Gap of a frustration-free condensate with 4 modes

N bosons with annihilators a, b, c, d have the Hamiltonian H/N, where H = B₁†B₁ + B₂†B₂ + B₃†B₃ + B₄†B₄ + B₅†B₅ + B₆†B₆ + B₇†B₇ and
B₁ = a² − b²
B₂ = 2a² − bc
B₃ = 2ab − ac
B₄ = 4ab − c²
B₅ = 2ac − cd
B₆ = 4b² − d²
B₇ = c² − cd
Bound the least nonzero level Δ as N → ∞.

All bounds are rounded outwards (lower ones down, upper ones up). The percentage width comes from the printed bounds.

H is a sum of positive terms hᵢⱼ, one for each pair of particles. On monomials in the creation operators it acts by differentiation, and is an integer matrix. Two particles: H = [[10,−2,−2,0], [−2,34,0,−8], [−4,0,1,0], [0,−8,0,2]] on a²,b²,bc,d²; H = [[20,−2,−8,0], [−2,5,0,−2], [−4,0,4,−1], [0,−2,−2,2]] on ab,ac,c²,cd; and H = 0 on any other pair. So a pair term has norm at most 36.036.

Upper bounds. A condensate φ on which every B vanishes has zero energy. Move one boson to an eigenvector of the weighted sum of ∇B∇Bᵀ/|φ|². That state is an eigenstate of H/N up to an error of order 1/√N, so each nonzero eigenvalue x is at least Δ. For example, by amplitudes a:b:c:d,
1:1:2:2 has [[26,2,−10,−4], [2,46,−8,−16], [−10,−8,11,−2], [−4,−16,−2,12]]/5, x(25x³ − 475x² + 2540x − 3584) = 0, so Δ ≤ 2.236.

Lower bounds. H² sums products of pair terms that coincide (≥ 0), share one particle (T) or are disjoint (R ≥ 0). If T + tR ≥ κH for n particles and some fixed t, averaging over the n-subsets of N particles gives T + tR(n − 3)/(N − 3) ≥ κH(N − 2)/(n − 2). For large N the left side is at most H², so Δ ≥ κ/(n − 2).

Lower bounds on Δ as n grows. Knabe's version uses only the n-particle gap ε and the pair term's norm, and the other columns are κ/(n − 2):
n | largest matrix | gap ε of H ≥ | Knabe (ε − 36.036)/(n − 2) | t = 0 | t = 1 | t = 100 | seconds
3 | 20 | 0.1154 | none | fails (≈ −26) | fails (≈ −26) | fails (≈ −26) | 0.02
4 | 35 | 0.3278 | none | fails (≈ −12) | fails (≈ −12) | fails (≈ −12) | 0.03
5 | 56 | 0.6278 | none | fails (≈ −7.0) | fails (≈ −6.6) | 1.65 | 0.03
7 | 120 | 1.471 | none | fails (≈ −3.4) | fails (≈ −2.1) | 2.13 | 0.05
10 | 286 | 3.315 | none | fails (≈ −1.7) | fails (≈ −0.019) | 2.195 | 0.2

So 2.195 ≤ Δ ≤ 2.236, a width of 1.8% of the upper bound. A worst state (uncertified) at n = 10, t = 100 has mean composition 10:9:40:41%, against 10:10:40:40% for the best condensate above.